One electron on the bare nuclei of urea

The 8 nuclei of CH₄N₂O are fixed by this idealized Z-matrix, in bohr and degrees:
N1
C2 N1 2.55
N3 C2 2.55 N1 113
O4 C2 2.3 N1 123.5 N3 180
H5 N1 1.9 C2 113 N3 −172
H6 N1 1.9 C2 115.5 N3 −38
H7 N3 1.9 C2 113 N1 −172
H8 N3 1.9 C2 115.5 N1 −38
One nonrelativistic electron in ℝ³ has H = −½Δ − Σ Zᵢ/rᵢ in atomic units. We enclose the deepest levels of this ion, CH₄N₂O³¹⁺.

Bounds are rounded outwards (lower ones down, upper ones up). Percentages come from the printed numbers.

Near a nucleus Z, the other 7 attract by Φ + U₁ + U₂ + …, where the multipole Uₗ has the angular mean square (Mₗrˡ)²/(2l+1), so M₁ is the field. Its 1s level should be near e = −Z²/2 − Φ. Distances are shown rounded, but all sums use them unrounded.
N1 and N3: Φ = 6/2.55 + 7/4.25 + 8/4.27 + 2×1/1.9 + 1/5.92 + 1/4.60 ≈ 7.310, so e ≈ −31.810. The fields at N1, 0.92 from C2, 0.44 from O4, 0.39 from N3, 0.28 from H5 and 3 more, combine to M₁ = 1.47; M₂ = 0.462 and M₃ = 0.246.
C2: Φ = 2×7/2.55 + 8/2.3 + 2×1/3.73 + 2×1/3.78 ≈ 10.034, so e ≈ −28.034. The fields, 1.5 from O4, 1.1 from N1, 1.1 from N3, 0.072 from H5 and 3 more, combine to M₁ = 0.199; M₂ = 0.827 and M₃ = 0.491.
O4: Φ = 2×7/4.27 + 6/2.3 + 2×1/4.57 + 2×1/5.77 ≈ 6.668, so e ≈ −38.668. The fields, 1.1 from C2, 0.38 from N1, 0.38 from N3, 0.048 from H5 and 3 more, combine to M₁ = 1.91; M₂ = 0.616 and M₃ = 0.229.

Cutting space into disjoint balls and their exterior, with Neumann conditions, lowers every level. For a nucleus alone in a ball of radius d, the slopes of hydrogen's regular s and p solutions at Zd give floors, in units of Z²: O (d = 1) has its first two levels above −0.501×64 and −0.159×64; N (d = 0.8) has its first two levels above −0.503×49 and −0.181×49; C (d = 0.8) has its first two levels above −0.509×36 and −0.193×36; H (d = 0.5) has no level under −3.056. In C2's ball the others attract by at most Σ Z/(distance − 0.8) ≈ 2×7/1.75 + 8/1.5 + 2×1/2.93 + 2×1/2.98, which rounds up to 14.7. The exterior's potential is harmonic, so it is lowest on some ball's surface. For each ball, here are that attraction, the floors under its first two levels, and the floor under the potential on its surface.
ball | others | first | second | surface
N1, N3 | 10.1 | −34.8 | −19.0 | −18.9
C2 | 14.7 | −33.1 | −21.7 | −22.2
O4 | 9.9 | −42.0 | −20.1 | −17.9
H6 (the worst H) | 10.9 | −14.0 | – | −12.9
So at most 4 levels lie under ρ = −22.2, set by C2's surface, and the ground energy is at least −42, against −512 for the united atom.

With that count, Temple's lower bound lies about σ²/(−22.2 − e) under the energy of a trial function with variance σ². A plain 1s has σ² ≈ M₁²/Z² + 9M₂²/2Z⁴ + 45M₃²/Z⁶. The factor 1 + Σ Uₗ(1/(lZ²) + r/((l+1)Z)), over l ≤ L, cancels those multipoles and gains about 9M₁²/4Z⁴ + 15M₂²/2Z⁶ + 525M₃²/8Z⁸.
N1 and N3: σ² ≈ 1.47²/49 + 0.462²/534 + 0.246²/2614 ≈ 0.045, and with every remainder bounded it is at most 0.045, costing 0.045/9.61 = 0.0047. Polarizing gains 0.0020 + 1.4×10⁻⁵ + 6.9×10⁻⁷, and leaves σ² ≤ 0.00061, 7.2×10⁻⁵, 4.1×10⁻⁵ for L = 1, 2, 3.
C2: σ² ≈ 0.199²/36 + 0.827²/288 + 0.491²/1037 ≈ 0.0037, and with every remainder bounded it is at most 0.0039, costing 0.0039/5.83 = 0.00067. Polarizing gains 6.9×10⁻⁵ + 0.00011 + 9.4×10⁻⁶, and leaves σ² ≤ 0.0028, 0.00032, 3.3×10⁻⁵ for L = 1, 2, 3.
O4: σ² ≈ 1.91²/64 + 0.616²/910 + 0.229²/5825 ≈ 0.057, and with every remainder bounded it is at most 0.058, costing 0.058/16.5 = 0.0035. Polarizing gains 0.0020 + 1.1×10⁻⁵ + 2.1×10⁻⁷, and leaves σ² ≤ 0.00061, 4.7×10⁻⁵, 3.4×10⁻⁵ for L = 1, 2, 3.

Lehmann's method treats the 4 functions together: if (H−λ)(H−ρ) is negative on the span of m of them, m levels lie between λ and ρ. Terms between sites are bounded by Cauchy–Schwarz. This and Ritz's upper bounds take 0.5 s of interval arithmetic. The table has each level's enclosure without polarization, its widths before rounding as L grows, and the best enclosure.
level | near | L=0 | widths at L=1, 2, 3 | best | width/Φ
1 | O4 | [−38.6719, −38.6683] | 4×10⁻⁵, 3×10⁻⁶, 2×10⁻⁶ | [−38.670344, −38.670341] | 4×10⁻⁵%
2 | N1/N3 | [−31.8143, −31.8095] | 6×10⁻⁵, 7×10⁻⁶, 4×10⁻⁶ | [−31.811632, −31.811626] | 8×10⁻⁵%
3 | N1/N3 | [−31.8143, −31.8095] | 6×10⁻⁵, 7×10⁻⁶, 4×10⁻⁶ | [−31.811631, −31.811626] | 7×10⁻⁵%
4 | C2 | [−28.03478, −28.03410] | 0.0005, 6×10⁻⁵, 7×10⁻⁶ | [−28.034299, −28.034291] | 8×10⁻⁵%

N1 and N3, 4.25 apart, have an element of H − e of at most 5×10⁻⁷ between their functions. Levels 2 and 3 aren't resolved, and differ by at most 6.0×10⁻⁶. To more digits O4's e is in [−38.6683192, −38.6683191], so level 1 lies between 0.00202 and 0.00203 below it. The balls' −42 was 8.6% too low.